The magnetization curve of the spin-(1, 5/2) Heisenberg chain with single-ion anisotropy

Each cell n ∈ ℤ has spins aₙ and bₙ of lengths 1 and 5/2 (ħ = 1), and

H = H₀ − h Sᶻ_total, with H₀ = Σₙ [aₙ·bₙ + bₙ·aₙ₊₁ − 0.25 [(aᶻₙ)² + (bᶻₙ)²]].

Bound M, the ground state's Sᶻ per cell, for h ≥ 0.

Bounds on energies, M and h are rounded outwards (lower ones down, upper ones up). Widths come from the printed bounds.

Let e(h) be the ground-state energy per cell. At h = 3.6, the translates of

K = 0.8 a₁·b₁ + 0.2 a₂·b₂ + b₁·a₂ − 0.1 (aᶻ₁)² − 0.15 (aᶻ₂)² − 0.2 (bᶻ₁)² − 0.05 (bᶻ₂)² − 1.9 aᶻ₁ − 1.7 aᶻ₂ − 3.7 bᶻ₁ + 0.1 bᶻ₂

add up to H. The lowest sectors of K begin at −12.877 for total Sᶻ = 0 (46 states), −12.828 for 1 (43), −12.847 for 2 (36), −12.998 for 3 (27) and −12.970 for 4 (18). So e(3.6) ≥ −12.998.

Below, L ≤ e comes in the same way from clusters of up to six spins, with optimized weights. These are separate certificates, which are not printed, and L(3.6) = −12.955 improves on the bound from K. A matrix-product state with ⟨H₀⟩ ≤ ε and magnetization m (both rounded safely) gives e ≤ U = ε − hm, rounded up. Reversing all spins shows that M ≥ 0 for h > 0. A ground state at h is a trial state at h′, so (h′ − h)M ≤ U(h) − L(h′), and the best h′ on each side gives the last column. A cluster certificate proves M = 3.5 for h > 6.552.

h | ε | m | U | L | proved M
0 | −7.5476 | 1.5 | −7.5476 | −7.5542 | within ±1.51
0.6 | −7.5476 | 1.5 | −8.4476 | −8.453 | 1.489 to 1.503
1.2 | −7.5476 | 1.5 | −9.3476 | −9.353 | 1.4945 to 1.5031
1.8 | −7.5476 | 1.5 | −10.2476 | −10.253 | 1.4963 to 1.5042
2.4 | −7.5476 | 1.5 | −11.1476 | −11.153 | 1.4972 to 1.5062
3 | −7.5476 | 1.5 | −12.0476 | −12.0534 | 1.497 to 1.513
3.6 | −7.5476 | 1.5 | −12.9476 | −12.955 | 1.498 to 1.529
4.2 | −7.5476 | 1.5 | −13.8476 | −13.865 | 1.49 to 1.91
4.8 | −4.8976 | 2.0931 | −14.9444 | −14.992 | 1.79 to 2.41
5.4 | −2.611 | 2.5418 | −16.3367 | −16.386 | 2.24 to 2.82
6 | −0.1811 | 2.9683 | −17.9909 | −18.024 | 2.67 to 3.21
6.6 | 3.1875 | 3.5 | −19.9125 | −19.9125 | 3.5

The trial energy −7.5476 − 1.5h exceeds L(0) by at most 0.0066 and L(3.6) by at most 0.0074, so 1.5 − 0.0066/h ≤ M ≤ 1.5 + 0.0074/(3.6 − h) in between. For 1.05 ≤ h ≤ 3.15, this keeps M within 1.493 to 1.517, where 3/2 is 3/7 of saturation. The trial state at h = 0 has, averaged over n, ⟨aᶻₙ⟩ = −0.878, ⟨bᶻₙ⟩ = 2.378, ⟨aₙ·bₙ⟩ = −2.939, ⟨bₙ·aₙ₊₁⟩ = −2.939, ⟨(aᶻₙ)²⟩ = 0.894 and ⟨(bᶻₙ)²⟩ = 5.787.

At h = 2.4, the rows 0 and 3.6 give (−7.5542 + 11.1476)/2.4 ≤ M ≤ (−11.1476 + 12.955)/1.2. That interval depends on the cluster (a run of sites in the order a₁, b₁, a₂, …) as follows. The row a₁…b₂ beats the −12.998 of K on the same cluster, because K has simple weights in place of the optimal ones.

best of up to three clusters of each length, by the sum of both L | L(0) | L(3.6) | M(2.4) | width, as a part of saturation | time
a₁b₁a₂ | −8.132 | −13.04 | 1.25 to 1.58 | 9.4% | 0.03 s
a₁…b₂ | −7.601 | −12.995 | 1.477 to 1.540 | 1.8% | 0.2 s
b₁…b₃ | −7.5544 | −12.97 | 1.497 to 1.519 | 0.63% | 0.5 s
first table (up to 6 spins) | −7.5542 | −12.955 | 1.4972 to 1.5062 | 0.26% | 2 s

The rounded table can't prove an exactly flat plateau, but it limits how wide one can be. A state of magnetization M has ⟨H₀⟩ ≥ L + hM for every row of the first table. To be a ground state it must lie at or below every trial energy, which is possible only between the fields listed here for chosen values of M.

M | ⟨H₀⟩ ≥ | lowest h | highest h
1/2 | −7.5542 | 0 | (−7.5476 + 7.5542)/(1.5 − 0.5) ≤ 0.01
3/2 | −7.553 | 0 | (−4.8976 + 7.553)/(2.0931 − 1.5) ≤ 4.48
5/2 | −2.886 | (−2.886 + 4.8976)/(2.5 − 2.0931) ≥ 4.94 | (−0.1811 + 2.886)/(2.9683 − 2.5) ≤ 5.78